Two qubits with XX coupling, and one mode with transverse coupling

With Pauli matrices X, Y, Z and an untruncated oscillator a, in units of a's quantum,
H = 0.5(Z₁ + Z₂) + 0.5X₁X₂ + a†a + (X₁ + X₂)(a + a†).
Bound the ground energy E from below, by sums of squares and by constraints on the ground state's moments.

Bounds are rounded outwards (lower ones down, upper ones up). Gaps and percentages come from the printed numbers, unless stated otherwise.

H is real and commutes with Z₁Z₂(−1)^(a†a) and the relabelling (2 → 1, 1 → 2). A Ritz state with up to 20 quanta gives E ≤ −3.57815, which is S ≈ 2.46 below the uncoupled level at −1.118. Dropping the square A†A with A = X₁ + X₂ + a leaves −2 + 0.5(Z₁ + Z₂) − 1.5X₁X₂, so E ≥ −3.8028, a gap of 0.091 S.

Any other squares A†A may be dropped too, if what remains acts on the qubits alone. Letting A combine a, a† and qubit operators of the same symmetry gives −3.6142, closing 84% of that gap. Further terms in A, the best pair first, with the runners-up in brackets:
X₁X₂a and X₁X₂a†: −3.5824, 98% closed (in their place, the pair with Z₁Z₂a would reach about −3.6012 and that with Y₁Y₂a −3.6018).

Pruned and rounded, such a certificate is H = R + Σ Qᵢⱼvᵢ†vⱼ, with Q positive semidefinite and given by its lower triangle:
v = (X₁ + X₂, X₁Z₂ + Z₁X₂, a, a†, X₁X₂a, X₁X₂a†),
Q = [1.005; 0.145, 0.022; 0.5, 0.072, 0.25; −0.5, −0.072, −0.249, 0.25; 0.5, 0.072, 0.249, −0.249, 0.25; 0.5, 0.072, 0.249, −0.249, 0.249, 0.25].
Expanding reproduces H's terms with oscillators, here up to adjoints and relabelling:
X₁a: 0.5 − 0.5 + 0.5 + 0.5 = 1
a†a: 0.25 + 0.25 + 0.25 + 0.25 = 1
iY₁a: 0.072 − 0.072 = 0
X₁Z₂a: 0.072 − 0.072 = 0
a²: −0.249 + 0.249 = 0
X₁X₂a²: 0.249 − 0.249 = 0
X₁X₂a†a: 2·0.249 − 2·0.249 = 0
What remains is R = −2.554 + 0.21(Z₁ + Z₂) − 1.012X₁X₂ − 0.044Y₁Y₂, whose lowest eigenvalue gives E ≥ −3.61. This short version closes 86% of the first gap.

Allowing every A that is linear in the oscillator is the same as minimizing ⟨H⟩ over moments of degree 2 with all ⟨A†A⟩ ≥ 0, and gives −3.5817. An eigenstate also has ⟨[H, O]⟩ = 0, which that optimum violates. Of the most violated cases, these four gain most, with shares from unrounded bounds:
[H, X₁Z₂a] = −Z₂ − iX₁Y₂ − iY₂a − X₁Z₂a + iY₁Z₂a − 2i(X₁Y₂a² + X₁Y₂a†a) has the mean −0.20. Imposed alone, it closes 32% of what is left.
[H, iY₁a] = −Z₁ − iY₁X₂ + X₁a − iY₁a − Z₁X₂a − 2(Z₁a² + Z₁a†a) has the mean 0.20. Imposed alone, it closes 8.1% of what is left.
[H, X₁X₂a²] = −2(X₁a + X₂a) − 2X₁X₂a² + i(X₁Y₂a² + Y₁X₂a²) has the mean 0.14. Imposed alone, it closes 7.5% of what is left.
[H, X₁a] = −1 − X₁X₂ − X₁a + iY₁a has the mean −0.0025. Imposed alone, it closes under 1% of what is left.
A ground state has ⟨O†[H, O]⟩ ≥ 0 as well, since O cannot lower its energy. One case limits the fourth moment:
O = a²: ⟨2(X₁a†²a + X₂a†²a) + 2a†²a²⟩ ≤ 0.

In the table O runs over the products whose commutator fits the degree, and ⟨Oᵢ†[H, Oⱼ]⟩ is a positive matrix.
constraints | moments | lower bound | gap/S | time
degree 2: squares | 19 | −3.5817 | 0.0014 | 10 ms
and [H, O] | 19 | −3.5793 | 4.7e-4 | 10 ms
and O†[H, O] | 19 | −3.57906 | 3.7e-4 | 40 ms
degree 4: squares alone | 44 | −3.5817 | 0.0014 | 40 ms
and O†[H, O] for O = a² | 44 | −3.5801 | 7.9e-4 | 30 ms
and [H, O] | 44 | −3.57854 | 1.6e-4 | 40 ms
and O†[H, O] | 44 | −3.57833* | 7.3e-5 | 0.1 s
*Proved, but the solver was too inaccurate to tell whether these constraints give more.
Squares of degree 4 alone gain nothing, as their quartic terms cannot cancel. The solver's residuals are bounded with the ground state's ‖aᵏψ‖ ≤ 2ᵏ, which follows from taking those powers for O. Maximizing ⟨H⟩ under the last row's constraints gives E ≤ −3.57772 with no trial state.

With ⟨H⟩ held below the Ritz bound, the sixth row encloses these moments of the equal mixture of ground states:
moment | first row's optimum (uncertified) | proved
⟨Z₁⟩ | −0.163 | [−0.161, −0.156]
⟨X₁X₂⟩ | 0.974 | [0.970, 0.974]
⟨X₁a⟩ | −1.947 | [−1.951, −1.942]
⟨a²⟩ | 3.894 | [3.88, 3.91]
⟨a†a⟩ | 3.883 | [3.86, 3.90]